Handy–Bessis bounds for a planar rotor in the potential −3 cos φ + 6 cos 2φ

A planar rotor has H = n² + V in units of its rotational constant, with V = −3 cos φ + 6 cos 2φ and n = −i d/dφ on functions of period 2π. V has local minima of −6.19 at φ ≈ ±1.45; a local maximum of 3.00 at φ = 0; a local maximum of 9.00 at φ = π. Bound the lowest level, E₀.

Bounds, including derived ones, are rounded outwards (lower ones down, upper ones up). Widths come from the printed numbers, and keep two significant digits.

The lowest state has no node, so cₜ = ∫ψ cos tφ dφ are the moments of a positive measure. For a test function h, (H − E)h = R with
  R = −h″ + (−3 cos φ + 6 cos 2φ − E)h.
At E = E₀, ∫Rψ dφ = 0. Taking h = cos tφ gives
  3cₜ₊₂ − 1.5cₜ₊₁ + [t² − E]cₜ − 1.5cₜ₋₁ + 3cₜ₋₂ = 0
With c₀ = 1, in terms of E and c₁,
  c₂ = (E + 3c₁)/6
  c₃ = (6 + E − 13c₁ + 4Ec₁)/12
  c₄ = (−54 − 13E + 4E² − 51c₁ + 24Ec₁)/72
  c₅ = (−270 − 13E + 8E² + 309c₁ − 172Ec₁ + 16E²c₁)/144
  c₆ = (2862 + 469E − 284E² + 16E³ + 3291c₁ − 2112Ec₁ + 144E²c₁)/864

Their Toeplitz matrix must be positive. Where that fails, some h has R > 0, which the integral above forbids at E₀. At E = −3.5,
  h = 7 + cos φ − 5 cos 2φ − cos 3φ + cos 4φ
  h″ = −cos φ + 20 cos 2φ + 9 cos 3φ − 16 cos 4φ
  R = 8 − 9 cos φ + 7.5 cos 2φ − 3.5 cos 3φ + 6 cos 4φ − 4.5 cos 5φ + 3 cos 6φ
R is positive, with minimum 0.26 at φ ≈ ±1.27. As h > 0 too, the local energy E + R/h exceeds E, and E₀ > −3.5 (Barta).
At E = −3.14,
  h = 106.4 + 32 cos φ − 90 cos 2φ − 18 cos 3φ + 13 cos 4φ + 3 cos 5φ − cos 6φ
  h″ = −32 cos φ + 360 cos 2φ + 162 cos 3φ − 208 cos 4φ − 75 cos 5φ + 36 cos 6φ
  R = 16.096 − 9.72 cos φ + 13.8 cos 2φ + 1.98 cos 3φ − 1.68 cos 4φ + 12.42 cos 5φ − 4.64 cos 6φ + 10.5 cos 7φ − 3 cos 8φ
R is positive, with minimum 0.29 at φ ≈ ±1.44. Also h > 0, so E₀ > −3.14.
At E = −2.4,
  h = −6 − 3 cos φ + 6 cos 2φ + 1.5 cos 3φ − cos 4φ
  h″ = 3 cos φ − 24 cos 2φ − 13.5 cos 3φ + 16 cos 4φ
  R = 8.1 − 5.7 cos φ + 1.65 cos 2φ + 0.6 cos 3φ − 2.65 cos 4φ + 6 cos 5φ − 3 cos 6φ
R is positive, with minimum 1.3 at φ ≈ ±1.88. Here h changes sign at φ ≈ ±2.59. Kept only where h < 0, so that hR < 0, the test function is a trial state of energy below E, so E₀ < −2.4.
At E = −3.03,
  h = −102.5 − 33.6 cos φ + 92 cos 2φ + 18 cos 3φ − 13 cos 4φ − 3 cos 5φ + cos 6φ
  h″ = 33.6 cos φ − 368 cos 2φ − 162 cos 3φ + 208 cos 4φ + 75 cos 5φ − 36 cos 6φ
  R = 15.825 − 12.708 cos φ + 16.16 cos 2φ − 11.76 cos 3φ + 9.11 cos 4φ − 12.09 cos 5φ + 4.53 cos 6φ − 10.5 cos 7φ + 3 cos 8φ
R is positive, with minimum 0.29 at φ ≈ ±1.03. Here h < 0, so the local energy E + R/h is below E, and E₀ < −3.03.
The table has the best bounds found as more moments are used, each with an exactly checked h. Diagonalization guides the search for E. The interval's width is relative to the first excitation energy, E₁ − E₀ ≈ 0.0930.

moments up to | largest parity block | E₀ | width | seconds
harmonic 2 | 2 | [−6.194, 9.090] | 160 | 0.05
harmonic 4 | 3 | [−4.576, 0.806] | 58 | 0.03
harmonic 6 | 4 | [−3.365, −2.608] | 8.1 | 0.04
harmonic 8 | 5 | [−3.127, −3.044] | 0.89 | 0.04
harmonic 10 | 6 | [−3.0875, −3.0821] | 0.058 | 0.05
harmonic 12 | 7 | [−3.08494, −3.08473] | 0.0023 | 0.06
harmonic 14 | 8 | [−3.0848334, −3.0848281] | 5.7×10⁻⁵ | 0.06
harmonic 16 | 9 | [−3.084830821, −3.084830725] | 1.0×10⁻⁶ | 0.08

Let E* be the lowest level for V = −3 cos φ + 3 cos 2φ. With test functions h,
  R = −h″ + (−3 cos φ + 3 cos 2φ − E)h
  1.5cₜ₊₂ − 1.5cₜ₊₁ + [t² − E]cₜ − 1.5cₜ₋₁ + 1.5cₜ₋₂ = 0
  c₂ = (E + 3c₁)/3
  c₃ = (3 + E − 2c₁ + 2Ec₁)/3
  c₄ = (−5E + 2E² − 21c₁ + 12Ec₁)/9
At E = −1.59,
  h = 2116 + 1344 cos φ − 870 cos 2φ − 310 cos 3φ + 50 cos 4φ + 20 cos 5φ − cos 6φ
  h″ = −1344 cos φ + 3480 cos 2φ + 2790 cos 3φ − 800 cos 4φ − 500 cos 5φ + 36 cos 6φ
  R = 43.44 − 11.04 cos φ + 8.7 cos 2φ − 6.9 cos 3φ + 8 cos 4φ − 6.7 cos 5φ + 7.41 cos 6φ + 31.5 cos 7φ − 1.5 cos 8φ
R is positive, with minimum 2.9 at φ ≈ ±0.460. Also h > 0, so E* > −1.59.
At E = −1.563,
  h = −2032 − 1300 cos φ + 841 cos 2φ + 300 cos 3φ − 48 cos 4φ − 20 cos 5φ + cos 6φ
  h″ = 1300 cos φ − 3364 cos 2φ − 2700 cos 3φ + 768 cos 4φ + 500 cos 5φ − 36 cos 6φ
  R = 35.484 + 2.6 cos φ + 10.483 cos 2φ − 0.6 cos 3φ − 0.024 cos 4φ − 10.76 cos 5φ − 4.437 cos 6φ − 31.5 cos 7φ + 1.5 cos 8φ
R is positive, with minimum 0.90 at φ ≈ ±0.964. Here h < 0, so the local energy E + R/h is below E, and E* < −1.563.
Moments up to harmonic 16 put E* in [−1.5759214976, −1.5759214965], and E* − E₀ in [1.5089092274, 1.5089093245].